Weighted clusters for the spin-1 Heisenberg model on the columnar dimer square lattice, J = (−0.3, 1, 0.3)

Spins 1 sit on the infinite columnar dimer square lattice. Its 2D cell has two sites (A1, A2), and A2(−1,0) is A2 shifted by (−1,0) cells. Each cell's four bonds form three symmetry classes:
class 1, J₁ = −0.3: A1–A2 (making dimers)
class 2, J₂ = 1: A1–A2(−1,0) (making dimers)
class 3, J₃ = 0.3: A1–A1(0,1), A2–A2(0,1) (making chains)
H = Σ J Sᵢ·Sⱼ counts each bond once, with ħ = 1. Bound the ground-state energy per site, e.

Bounds are rounded outwards (lower ones down, upper ones up). Gaps and percentages come from the printed numbers.

Let c₁, c₂, c₃ be the means of ⟨S·S⟩ over each class. Then e = −0.15 c₁ + 0.5 c₂ + 0.3 c₃. Adding angular momenta shows −c₁ ≥ −1 on a bond, c₂ ≥ −2 on a bond and c₂ + c₃ ≥ −3 on a two-arm star (A1, A1(0,1), A2(−1,0)). Multiplying by 0.15, 0.2 and 0.3 and summing gives e ≥ −1.4500.

Any state bounds e from above. These repeat a unit along the given cell vectors, perhaps with commuting or disjoint gates on top, so that interval arithmetic can evaluate them on the infinite lattice.
optimized unit | repeated by | e ≤
four unentangled spins | (1,1) (0,2) | −0.95 + 10⁻⁶
four spins with 8 commuting gates exp(−iθSᶻSᶻ), one a bond, in local axes | (1,1) (0,2) | −1.1344
one 10-site and one 6-site cluster | (2,−2) (1,3) | −1.1613
two 8-site clusters joined by five 3-site gates | (2,0) (0,4) | −1.1717

For Anderson's cluster bound, spread one cell's total couplings, −0.3 for c₁, 1 for c₂ and 0.6 for c₃, over the matching terms in a cluster, to make an operator W. Averaged over its symmetry copies, ⟨W⟩ = 2e in the ground state, so e ≥ λ/2 for its lowest eigenvalue λ. The weights can be tuned, and other terms added with weights that cancel over equivalent places, since neither changes that average. These are five of 34 clusters tried with tuned weights, each the best trade-off of bound and simplicity in its size range, except IV, picked as a weaker contrast:
I, a square with two of its eight neighbours: A1, A1(0,1), A2(−1,1), A2(−1,0), A1(−1,0), A1(0,−1)
II, A1 with its four neighbours and two further sites: A1, A2(−1,0), A2, A1(0,1), A1(0,−1), A2(−1,1), A2(−1,−1)
III, a class-1 bond with its six neighbours: A1, A2, A1(1,0), A2(−1,0), A1(0,1), A1(0,−1), A2(0,1), A2(0,−1)
IV, a square with four of its eight neighbours: A1, A1(0,1), A2(−1,1), A2(−1,0), A2, A1(−1,0), A2(0,1), A1(−1,1)
V, A1 with its four neighbours and five further sites: A1, A2(−1,0), A2, A1(1,0), A1(0,1), A1(0,−1), A2(−1,1), A2(−1,−1), A2(0,1), A2(0,−1)

The table has certified lower bounds on e, with the number of free weights in brackets. The gap is from a row's best bound to the best trial state's energy, relative to that energy's magnitude, 1.1717.
cluster | sites | bonds by class | equal weights | tuned weights | added pair terms | added four-site terms | gap | seconds
I | 6 | 1+2+3 | −1.2714 | −1.2537 (3) | −1.2446 (12) | −1.2445 (18) | 6.2% | 0.3
II | 7 | 1+3+4 | −1.2707 | −1.2445 (2) | −1.2445 (8) | −1.2445 (16) | 6.2% | 0.3
III | 8 | 3+2+4 | −1.2765 | −1.2318 (1) | −1.2315 (2) | none free | 5.1% | 0.5
IV | 8 | 4+2+4 | −1.3972 | −1.2821 (1) | −1.2821 (2) | none free | 9.4% | 0.5
V | 10 | 3+4+6 | −1.2452 | −1.2261 (5) | −1.2225 (28) | not run | 4.3% | 33
On V, tuned weights close 26% of the gap from −1.2452 and added pair terms 4.9%. The 7 sites of II beat the 8 of IV by 0.0376.

Number the sites of III from 1 to 8. Each row's terms share its weight evenly.
for | terms | equal weight | mean in a ground state of that W | tuned weight
c₁ | 1–2 | −0.1 | 0.510 | −0.37
c₁ | 5–7, 6–8 | −0.2 | 0.965 | 0.07
c₂ | 1–4, 2–3 | 1 | −1.743 | 1
c₃ | 1–5, 1–6, 2–7, 2–8 | 0.6 | −0.943 | 0.6
Equal weights let c₁ be 0.510 on 1–2 but 0.965 on the equivalent 5–7. Tuning gives these two terms the weights −0.37 and 0.035, and both means become 0.718 in a mixture of the tuned W's lowest states. For total Sᶻ = 2, 3, 4, 5, 6, W's lowest levels are −2.4646, −2.4646, −2.4646, −1.7875, −0.9667, and no other sector goes below the least of them. With these rounded weights, interval Cholesky factorization proves W ≥ −2.4647, so e ≥ −1.2324. The table's −1.2318 comes from a separate certificate, with the weights tuned to seven decimals.

The best lower bound is the table's entry for V with added pair terms, whose certificate isn't printed. So −1.2225 ≤ e ≤ −1.1717, which is 0.2217 to 0.2725 below the unentangled state's −0.95. Quantum Monte Carlo on 960 sites at temperature 1/20 gives an uncertified −1.1840 ± 0.0003, 76% of the way from the lower bound to the upper.
uncertified mean | optimum of cluster V | best trial state | difference × coefficient in e
c₁ | 0.7347 | 0.6252 | 0.0164
c₂ | −1.6361 | −1.6046 | 0.0158
c₃ | −0.9808 | −0.9190 | 0.0185
The last column adds up to 0.0507, which differs from cluster V's gap of 0.0508 owing to rounding.

Retuning cluster III, without added terms, at other values of J₃ gives these bounds, beside its uncertified means:
J₃ | e ≥ | c₁ | c₂ | c₃
−0.3 | −1.2034 | 0.73 | −1.72 | 0.79
−0.1 | −1.0726 | 0.61 | −1.87 | 0.44
0.1 | −1.0747 | 0.62 | −1.86 | −0.50
0.5 | −1.4460 | 0.73 | −1.53 | −1.14
0.7 | −1.6846 | 0.72 | −1.43 | −1.23
1.1 | −2.1995 | 0.66 | −1.28 | −1.33
Used as a trial state at another J₃, the original ground state has energy e + (c₃)(J₃ − 0.3), which can't be below that row's bound. Since e ≤ −1.1717, J₃ = 0.7 gives c₃ ≥ (−1.6846 + 1.1717)/0.4 ≥ −1.283 and J₃ = 0.1 gives c₃ ≤ (−1.0747 + 1.1717)/(−0.2) ≤ −0.485.